The terms of spin 2 of g⁶ with Coulomb repulsion on a sphere: a test of Hund's first rule by pair counting

Six electrons occupy the 18 states of one l = 4 shell, without spin–orbit coupling. With n_λ the number of pairs of orbital angular momentum λ,
H = 100 n₀ + 17 n₁ + 20 n₂ − 7 n₃ − n₄ − 17 n₅ − 6 n₆ − 18 n₇ + 20 n₈,
scaled and rounded from Coulomb repulsion on a sphere's surface, less its monopole part. Bound E, the lowest of the 82 terms of spin 2, and compare it with the term that Hund's rules pick.

Bounds are rounded outwards (lower ones down, upper ones up), and the distance to Hund's term up. Gaps and percentages come from the printed numbers.

Hund's term ⁷M occurs once and contains the determinant with m = 4, 3, 2, 1, 0, −1 up. That has n₁ = 1, n₃ = 7/3, n₅ = 170/39 and n₇ = 95/13, so E(⁷M) ≈ −204.97. Likewise m = 4, 3, 2, 1, 0 up and m = 4 down is a ⁵T state with n₁ = 1/3, n₃ = 127/99, n₄ ≈ 0.0979, n₅ ≈ 3.37, n₆ = 34/33, n₇ ≈ 7.02 and n₈ = 73/39, so, from the unrounded numbers, E ≤ −155.6.

Minimizing ⟨H⟩ over mean n_λ ≥ 0, under conditions that every state obeys, bounds E from below. Of the 15 pairs, spin 2 makes Y = n₁ + n₃ + n₅ + n₇ = S(S + 1)/2 + 3·6·4/8 = 12 triplets. So E ≥ −234.0, at n₆ = 3 and n₇ = 12. The squares of the charge and spin multipoles of rank k ≤ 8 can't be negative: G_k = 6 + 2 Σ R_k n_λ ≥ 0 and G′_k = 18 + 2 (Σ_(λ odd) − 3 Σ_(λ even)) R_k n_λ ≥ 0, with the 6j symbol R_k = 9(−1)^λ{4 4 λ; 4 4 k}. With v particles unpaired (the seniority), the quasi-spin Casimir gives n₀ = (6 − v)(14 − v)/36. The levels divide into 12 with v = 4 and 70 with v = 6, so n₀ ≤ 5/9.

Each step imposes the violated condition that raises the bound most. Bounds come from the unrounded minima.
1. G₂ = 6 + (1540 n₀ + 1309 n₁ + 883 n₂ + 334 n₃ − 230 n₄ − 665 n₅ − 791 n₆ − 392 n₇ + 784 n₈)/770 is −3.19 there. Imposing G₂ ≥ 0 gives E ≥ −207.3, at n₃ ≈ 1.07, n₄ = 3 and n₇ ≈ 10.93. In its place, G₃ (which was −7.1) would give −229.7 and G₄ (which was −1.2) would give −233.1.
2. G₄ = 6 + (2002 n₀ + 1001 n₁ − 299 n₂ − 949 n₃ − 467 n₄ + 581 n₅ + 721 n₆ − 784 n₇ + 196 n₈)/1001 is −4.97 there. Imposing G₄ ≥ 0 gives E ≥ −189.7, at n₃ ≈ 3.90, n₅ ≈ 1.38, n₆ = 3 and n₇ ≈ 6.72. In its place, G₃ (which was −1.8) would give −203.3 and G′₃ (which was −1.1) would give −206.5.
Now all 17 hold. The linear program's multipliers give a certificate, in which no term after the first is negative in this sector. Using Σ n_λ = 15,
H = −36989/195 + (12391/195) n₀ + (2/3) n₁ + (862/273) n₂ + (929/1365) n₄ + (109/39) n₈ + (10120/819) G₂ + (1243/315) G₄ − (1459/117) (Y − 12) ≥ −36989/195.

The best S = 2 vector in 90 determinants, with n_λ ≈ 0.03, 0.71, 0.35, 1.55, 0.85, 3.26, 1.24, 6.48, 0.53, gives E ≤ −158.5. Its excess of 31.2 over −189.7 comes from the certificate's terms (multiplier times value in the unrounded state), led by (10120/819)·1.24 for G₂ (49%), (1243/315)·2.61 for G₄ (33%), (12391/195)·0.0285 for n₀ (6%), (109/39)·0.530 for n₈ (5%) and (862/273)·0.353 for n₂ (4%). The linear program (3 ms) leaves a gap of 67% of 46.5, that vector's distance to ⁷M. For O cubic in the fermion operators, O†O + OO† ≥ 0 has no three-body part. These T1 and T2 conditions (0.2 s) raise the bound to −175.2 (gap 36%).
So 29.7 ≤ E − E(⁷M) ≤ 46.5, with the lower bound from the run with T1 and T2, whose own certificate isn't printed. The terms of spin 2 obey Hund's first rule, as is proved from step 2 on.

Lower and upper bounds on the lowest term of each spin, measured from ⁷M:
S | how many | linear program | + T1, T2 | at most
3 | 8 | −22.2 | −12.1 | 0.0
2 | 82 | 15.2 | 29.7 | 46.5
1 | 238 | 40.8 | 58.2 | 75.9
0 | 172 | 54.1 | 75.3 | 91.8
The ground state has S = 3, and a change of spin costs at least 29.7.